A ground-state bootstrap for a spin-½ chain with XZX, ZZ and X terms

Each site n ∈ ℤ has a spin ½, with Pauli matrices Xₙ, Yₙ, Zₙ, and

H = Σₙ [XₙZₙ₊₁Xₙ₊₂ − 0.5 ZₙZₙ₊₁ + Xₙ].

Without a trial state, bound ⟨ZₙZₙ₊₁⟩ and the energy per site, e, in every translation-invariant ground state.

Bounds are rounded outwards (lower ones down, upper ones up). Widths and percentages come from the printed bounds.

A ground state is stationary and no local operator A can lower its energy, so ⟨[H, A]⟩ = 0 and ⟨A†[H, A]⟩ ≥ 0. Here

[H, Xₙ] = 2i(−0.5Zₙ₋₁Yₙ − 0.5YₙZₙ₊₁ + Xₙ₋₁YₙXₙ₊₁),
[H, Yₙ] = 2i(Zₙ + 0.5Zₙ₋₁Xₙ + 0.5XₙZₙ₊₁ + Xₙ₋₂Zₙ₋₁Zₙ − Xₙ₋₁XₙXₙ₊₁ + ZₙZₙ₊₁Xₙ₊₂),
[H, Zₙ] = 2i(−Yₙ − Xₙ₋₂Zₙ₋₁Yₙ − YₙZₙ₊₁Xₙ₊₂).

A semidefinite program over locally translation-invariant density matrices on four spins gives only ⟨ZₙZₙ₊₁⟩ ≥ −1. Each line adds one equation, or the real part of one inequality, rescaled and with its strings translated to the origin. It was picked for its gain and brevity, from up to 12 violated ones tried at that step. Its value at the previous optimum and the program's new bound follow.
- A = Y₁X₂ − 2iZ₁X₂: ⟨5X₁ + 4X₁Z₂ − 5Z₁Z₂ + 6X₁Z₂X₃ − 2X₁Z₂Z₃⟩ ≤ −4 (was 5.00), and now ⟨ZₙZₙ₊₁⟩ ≥ −0.433.
- A = Y₁: ⟨2Z₁ + X₁Z₂ + Z₁X₂ − 2X₁X₂X₃ + 2X₁Z₂Z₃ + 2Z₁Z₂X₃⟩ = 0 (was 2.18), and now ⟨ZₙZₙ₊₁⟩ ≥ −0.344.
- A = X₁Y₂X₃: ⟨2X₁ − 2X₁Z₂X₃ + X₁Y₂Y₃Z₄ + Z₁Y₂Y₃X₄⟩ = 0 (was 1.73), and now ⟨ZₙZₙ₊₁⟩ ≥ −0.240.
- A = X₁X₂ − 2iX₁Y₂ − 2X₁Z₂: ⟨8X₁ − X₁Z₂ + 9Z₁X₂ − 9Z₁Z₂ + 4X₁X₃ + 2X₁X₂X₃ + 14X₁Z₂X₃ − 2X₁Z₂Z₃ − 2Z₁Z₂X₃ − 2Z₁Z₂Z₃⟩ ≤ −8 (was −4.07), and now ⟨ZₙZₙ₊₁⟩ ≥ −0.169.

Starting afresh from ⟨ZₙZₙ₊₁⟩ ≤ 1:
- A = Y₁Z₂: ⟨X₁ − 2Y₁Y₂ + 2Z₁Z₂ + 2Z₁X₃ + Z₁X₂Z₃ + 2X₁Z₂Z₃Z₄ − 2Y₁Y₂Z₃X₄⟩ = 0 (was 2.00), and now ⟨ZₙZₙ₊₁⟩ ≤ 0.926.
- A = X₁Y₂: ⟨2X₁X₂ − 2X₁Z₂ − X₁X₂Z₃ + Z₁Y₂Y₃ − 2X₁Z₂Z₃X₄⟩ = 0 (was 0.72), and now ⟨ZₙZₙ₊₁⟩ ≤ 0.901.
- A = X₁Y₂X₃: ⟨2X₁ − 2X₁Z₂X₃ + X₁Y₂Y₃Z₄ + Z₁Y₂Y₃X₄⟩ = 0 (was −0.50), and now ⟨ZₙZₙ₊₁⟩ ≤ 0.894.
- A = Z₁Y₂: ⟨X₁ − 2Y₁Y₂ + 2Z₁Z₂ + 2X₁Z₃ + Z₁X₂Z₃ − 2X₁Z₂Y₃Y₄ + 2Z₁Z₂Z₃X₄⟩ = 0 (was 0.40), and now ⟨ZₙZₙ₊₁⟩ ≤ 0.890.

Starting afresh from e ≤ 1.479:
- A = Y₁Y₂ − 2iZ₁Y₂: ⟨10X₁ + 4X₁X₂ + 4X₁Z₂ − 5Z₁Z₂ + 14X₁Z₂X₃ − 2X₁Z₂Z₃ + 4X₁X₂Z₃X₄⟩ ≤ −4 (was 23.33), and now e ≤ 0.245.
- A = 2X₁Y₂ − 2iX₁Z₂ − Y₁Z₂: ⟨10X₁ + 12Z₁X₂ − 9Z₁Z₂ − 2Z₁X₃ + 15X₁Z₂X₃ + 4Y₁Y₂X₃ − 4Z₁Z₂X₃ + 4Z₁Z₃X₄ + 4Z₁X₂Z₃X₄⟩ ≤ −8 (was 11.31), and now e ≤ 0.033.
- A = Y₁ − 2iX₁Z₂ − iZ₁X₂: ⟨8X₁ + 2X₁X₂ + Y₁Y₂ − 6Z₁Z₂ + 2Z₁Z₃ + 8X₁Z₂X₃ + 2X₁Z₂X₄⟩ ≤ −2 (was 0.20), and now e ≤ −0.041.

The state may be averaged over complex conjugation and over the Pauli strings that commute with H, which settles many equations. With the remaining ones that fit the window (for single strings A within it), and the inequalities of all A on k adjacent spins, the bounds are as follows. Widths are those of e, relative to the estimate |e| ≈ 1.46262 from the trial state below.

spins | k | equations | ⟨ZₙZₙ₊₁⟩ | e | width / |e| | time
3 | 1 | 1 | −0.708 to 0.973 | −1.480 to 0.213 | 116% | 0.08 s
4 | 2 | 6 | −0.026 to 0.850 | −1.478 to −0.495 | 67% | 0.2 s
5 | 3 | 28 | 0.196 to 0.215 | −1.46347 to −1.450 | 0.92% | 2 s
6 | 3 | 120 | 0.1983 to 0.2039 | −1.4631 to −1.4573 | 0.40% | 37 s

A matrix-product state of bond dimension 16 has ⟨ZₙZₙ₊₁⟩ = 0.1992 and proves e ≤ −1.46262. On five spins:

conditions | ⟨ZₙZₙ₊₁⟩
equations only | −0.766 to 0.800
equations, k = 1 | −0.349 to 0.799
equations, k = 2 | 0.043 to 0.771
equations, k = 3 | 0.196 to 0.215
e ≤ −1.46262 only | 0.176 to 0.232
equations, k = 3, e ≤ −1.46262 | 0.1986 to 0.2064

The interval from commutators, of width 0.019, is 2.9 times narrower than the one from the trial energy, of width 0.056. On five spins positivity alone gives e ≥ −1.46347, and commutators add nothing to these digits. Without a trial state, the best bounds are 0.1983 ≤ ⟨ZₙZₙ₊₁⟩ ≤ 0.2039 and −1.4631 ≤ e ≤ −1.4573. They come from the first table's row for six spins. The programs' certificates are not printed.